How much charge puts NeH¹⁰⁺'s 3dδ level at −50/9?

An electron in ℝ³ has H = −½Δ − λ(10/r_A + 1/r_B) in atomic units, with A and B fixed 0.6 apart. 3dδ is the lowest level with axial angular momentum 2. We enclose the coupling λ at which its energy is −50/9.

Bounds are rounded outwards (lower ones down, upper ones up), and the denominator ⟨P·WP⟩ is rounded down. Gaps come from the printed bounds.

Put ξ = (r_A+r_B)/0.6, η = (r_B−r_A)/0.6 and ψ = (x+iy)²e^(−ξ)P(ξ,η), with AB along z. Times 2r_Ar_B, the equation becomes LP = λWP, with W = 6.6ξ + 5.4η ≥ 1.2 and
LP = −(ξ²−1)(P_ξξ − 2P_ξ) − 6ξ(P_ξ − P) − (1−η²)(P_ηη − P) + 6ηP_η.
L is symmetric for the weight [(ξ²−1)(1−η²)]²e^(−2ξ), under which ξ and η are independent, with ⟨ξ⟩ = 77/26, ⟨ξ²⟩ = 257/26, ⟨η²⟩ = 1/7, ⟨η⁴⟩ = 1/21, ⟨η⁶⟩ = 5/231, ⟨η⁸⟩ = 5/429 and ⟨η¹⁰⟩ = 1/143.

λ is the lowest eigenvalue of this problem, and Temple's bound needs a floor ρ under the second. The values of 1/λ are the eigenvalues of the attraction relative to −½Δ + 50/9. For one charge Z they are (3/10)Z times 1/3 (once), 1/4, 1/5, …, from hydrogen's levels at m = 2. By Weyl's inequality, the sum's second is at most A's second plus B's first. So 1/λ₂ ≤ (3)(1/4) + (3/10)(1/3), and ρ = 20/17 will do. Adding the two top ones already gives λ ≥ 10/11.

L acts as
L(1) = 1 + 6ξ − η²,
L(η) = 7η + 6ξη − η³,
L(η²) = −2 + 15η² + 6ξη² − η⁴,
L(η³) = −6η + 25η³ + 6ξη³ − η⁵,
so P = 18 + 15η + 7η² + 2η³ has LP = 4 + 108ξ + 93η + 90ξη + 87η² + 42ξη² + 35η³ + 12ξη³ − 7η⁴ − 2η⁵ and WP = 118.8ξ + 97.2η + 99ξη + 81η² + 46.2ξη² + 37.8η³ + 13.2ξη³ + 10.8η⁴.
Then ⟨P·LP⟩/⟨P·WP⟩ ≈ 7617.462/8260.389, the mean, is between 0.92216 and 0.92217, so λ ≤ 0.92217. The residual f = LP − 0.92WP is
4 − 1.296ξ + 3.576η − 1.08ξη + 12.48η² − 0.504ξη² + 0.224η³ − 0.144ξη³ − 16.936η⁴ − 2η⁵.
Averaged over η, f² is about 27.033 − 14.781ξ + 2.0602ξ², and its exact coefficients give ⟨f²⟩ ≤ 3.63. The variance is at most ⟨f²/W⟩/⟨P·WP⟩, and W ≥ 1.2 puts that under 3.63/(1.2×8260.389) ≤ 0.000367. Temple's bound, mean − variance/(ρ − mean), is λ ≥ 0.92216 − 0.000367/(20/17 − 0.92217) ≥ 0.9207.

Goerisch's device recovers what W ≥ 1.2 wastes: for any polynomial w, ⟨f²/W⟩ ≤ 2⟨fw⟩ − ⟨Ww²⟩ + ⟨(f−Ww)²⟩/1.2. From 3.03 at w = 0, the best w of degrees (0,1) in ξ and η gives 2.92 (λ ≥ 0.92076), (1,2) gives 0.957 (λ ≥ 0.92170), (1,4) gives 0.652 (λ ≥ 0.92184), (2,6) gives 0.334 (λ ≥ 0.92200) and (4,8) gives 0.246 (λ ≥ 0.92204).

At w = 0, dropping any term but the 18 from 18 + 15η + 7η² + 2η³ leaves [0.109, 0.952] without 15η, [0.796, 0.925] without 7η² and [0.9132, 0.9224] without 2η³.

Lehmann's method maximizes Temple's bound over all P of given degrees in ξ and η, still with ρ = 20/17. The small w has the same degrees as P, and the large w, which the gap refers to, one more in ξ and two more in η. Each row raises whichever degree turns out to help more.
degrees | λ ≥ (small w) | λ ≥ (large w) | λ ≤ | gap/λ | time
(0,0) | 0.225 | 0.877 | 0.953 | 8.2% | 2 ms
(0,1) | 0.8725 | 0.9171 | 0.9244 | 0.79% | 3 ms
(0,2) | 0.91746 | 0.92152 | 0.92224 | 0.078% | 4 ms
(0,3) | 0.92088 | 0.92189 | 0.92217 | 0.030% | 6 ms
(1,3) | 0.921893 | 0.922059 | 0.922115 | 0.0061% | 20 ms
(2,3) | 0.922016 | 0.922091 | 0.922112 | 0.0023% | 40 ms
(2,4) | 0.922076 | 0.922100 | 0.922111 | 0.0012% | 60 ms
(3,4) | 0.9221009 | 0.9221070 | 0.9221099 | 0.00031% | 0.1 s
(4,4) | 0.92210648 | 0.92210886 | 0.92210977 | 9.9×10⁻⁵% | 0.2 s

By scaling, charges 10 and 1 at the distance 0.6λ have the energy (−50/9)/λ². By the virial theorem, distance times energy falls as they part, so NeH¹⁰⁺ at 0.6 has 3dδ below (−50/9)/0.92211 ≤ −6.024.